Bottom of the lowest band, from local energies, in a hexagonal lattice with space group P6̄m2

A particle in the infinite continuum has H = −∇² + V, where

V = 0.6 C₁ − C₂ − 0.8 C₃
C₁ = cos x + cos y + cos(x − y)
C₂ = sin x − sin y − sin(x − y)
C₃ = [cos x + cos y + cos(x − y)] cos z

The coordinates are the phases bᵢ·r of the cell's reciprocal basis, so ∇² = ∂x² + ∂x∂y + ∂y² + 1.5∂z², with energies in units of ħ²b₁²/2m. Reciprocal vectors G = (h, j, l) have integer entries, and |G|² = h² + hj + j² + 1.5l². Bound the least energy E₀, which is measured from V's mean.

Bounds are rounded outwards (lower ones down, upper ones up). Percentages come from the printed numbers.

Term by term V ≥ −(0.6×3 + 1×3 + 0.8×3) = −7.2, and subdividing the cell proves V ≥ v = −4.7. To improve on E₀ ≥ −4.7, write H = (∇ + ∇S)†·(∇ + ∇S) + ε, with S real and periodic. Here ε = V + ∇²S − |∇S|² is the local energy of exp(−S). The first term is nonnegative and annihilates exp(−S), so min ε ≤ E₀ ≤ max ε (Barta).

Build S from C₁, C₂ and C₃. Each symmetrized wave C below has −∇²C = tC, so its coefficient in ∇Cᵢ·∇Cⱼ is that in CᵢCⱼ times (tᵢ + tⱼ − t)/2.

wave | t | size at most
C₁ | 1 | 3
C₂ | 1 | 3
C₃ | 2.5 | 3
C₄ = cos z | 1.5 | 1
C₅ = [sin x − sin y − sin(x − y)] cos z | 2.5 | 3
C₆ = cos(2x − y) + cos(x − 2y) + cos(x + y) | 3 | 3
C₇ = cos 2x + cos 2y + cos(2x − 2y) | 4 | 3
C₈ = sin 2x − sin 2y − sin(2x − 2y) | 4 | 3
C₉ = [cos(2x − y) + cos(x − 2y) + cos(x + y)] cos z | 4.5 | 3
C₁₀ = [cos 2x + cos 2y + cos(2x − 2y)] cos z | 5.5 | 3
C₁₁ = [sin 2x − sin 2y − sin(2x − 2y)] cos z | 5.5 | 3
C₁₂ = cos 2z | 6 | 1
C₁₃ = [cos x + cos y + cos(x − y)] cos 2z | 7 | 3
C₁₄ = [cos(2x − y) + cos(x − 2y) + cos(x + y)] cos 2z | 9 | 3
C₁₅ = [cos 2x + cos 2y + cos(2x − 2y)] cos 2z | 10 | 3

C₁² = 3/2 + C₁ + C₆ + (1/2) C₇, so |∇C₁|² = 3/2 + (1/2) C₁ − (1/2) C₆ − (1/2) C₇
C₁C₂ = −C₂ + (1/2) C₈, so ∇C₁·∇C₂ = −(1/2) C₂ − (1/2) C₈
C₁C₃ = (3/2) C₄ + C₃ + C₉ + (1/2) C₁₀, so ∇C₁·∇C₃ = (3/2) C₄ + (1/2) C₃ − (1/2) C₉ − (1/2) C₁₀
C₂² = 3/2 − C₁ + C₆ − (1/2) C₇, so |∇C₂|² = 3/2 − (1/2) C₁ − (1/2) C₆ + (1/2) C₇
C₂C₃ = −C₅ + (1/2) C₁₁, so ∇C₂·∇C₃ = −(1/2) C₅ − (1/2) C₁₁
C₃² = 3/4 + (1/2) C₁ + (1/2) C₆ + (1/4) C₇ + (3/4) C₁₂ + (1/2) C₁₃ + (1/2) C₁₄ + (1/4) C₁₅, so |∇C₃|² = 15/8 + C₁ + (1/2) C₆ + (1/8) C₇ − (3/8) C₁₂ − (1/2) C₁₃ − C₁₄ − (5/8) C₁₅

For S = s₁C₁ + s₂C₂ + s₃C₃, ε has mean −1.5 s₁² − 1.5 s₂² − 1.875 s₃², and its terms include C₁ times 0.6 − s₁ − 0.5 s₁² + 0.5 s₂² − s₃², C₂ times −1 − s₂ + s₁s₂ and C₃ times −0.8 − 2.5 s₃ − s₁s₃.

The coefficients 0.6, −1 and −0.32 would make ∇²S cancel V. Tuned for a term-by-term estimate, S = 0.28 C₁ − 0.28 C₃ gives
ε = −0.2646 + 0.2024 C₁ − C₂ − 0.0216 C₃ + 0.2352 C₄ + 0.0294 C₇ − 0.0784 C₉ − 0.0784 C₁₀ + 0.0294 C₁₂ + 0.0392 C₁₃ + 0.0784 C₁₄ + 0.049 C₁₅.
The waves add up to at most 4.995 in size, so E₀ ≥ −5.26, which is no better than v.

Tuned for the true minimum, S = 0.084 C₁ − 0.52 C₂ − 0.31 C₃ gives
ε = −0.5963715 + 0.551572 C₁ − 0.52368 C₂ + 0.00104 C₃ + 0.07812 C₄ + 0.1612 C₅ + 0.090678 C₆ − 0.1436845 C₇ − 0.04368 C₈ − 0.02604 C₉ − 0.02604 C₁₀ + 0.1612 C₁₁ + 0.0360375 C₁₂ + 0.04805 C₁₃ + 0.0961 C₁₄ + 0.0600625 C₁₅.
At (π, 3π/2, π), ε ≈ −2.34, and subdivision proves −2.36 ≤ ε ≤ 1.7 everywhere.

Since min ε is concave in S, it can be maximized numerically, and then proved by subdivision. The listed waves join S in order of their terms' sizes in the last ε above. The shortfall is measured from the upper end of −2.0030 ≤ E₀ ≤ −2.0029, which Ritz's method and a Schur complement give in 790 fully symmetric functions (the ground state is positive, so it has that symmetry).

waves in S | rounded coefficients of C₁, C₂, C₃ | E₀ ≥ | relative shortfall | time
C₁, C₂ and C₃ | 0.084, −0.52, −0.31 | −2.36 | 18% | 0.1 s
+ C₅, C₁₁ | 0.35, −0.49, −0.27 | −2.20 | 9.8% | 1.6 s
+ C₆, C₇, C₁₄ | 0.27, −0.59, −0.25 | −2.14 | 6.8% | 0.5 s
+ C₄, C₈, C₉, C₁₀, C₁₂, C₁₃, C₁₅ | 0.40, −0.65, −0.13 | −2.074 | 3.5% | 0.7 s
+ 15 more from the previous row's ε | 0.47, −0.79, −0.17 | −2.018 | 0.75% | 1.5 s

The dual of the first row minimizes the energy over densities subject only to the uncertainty relation ⟨−∇²⟩ ≥ (1/4) ⟨C₁⟩²/⟨3/2 + (1/2) C₁ − (1/2) C₆ − (1/2) C₇⟩ and those for other mixtures of C₁, C₂ and C₃. These means are uncertified:

mean of | relaxed density | ground state
C₁ | −1.1 | −1.1
C₂ | 1.9 | 1.9
C₃ | 0.68 | 0.54
−∇² | 0.81 | 1.0

Second-order perturbation theory gives −0.6²×(3/2)/1 − 1²×(3/2)/1 − 0.8²×(3/4)/2.5 ≈ −2.232, which is provably too low, by about 11% of |E₀|.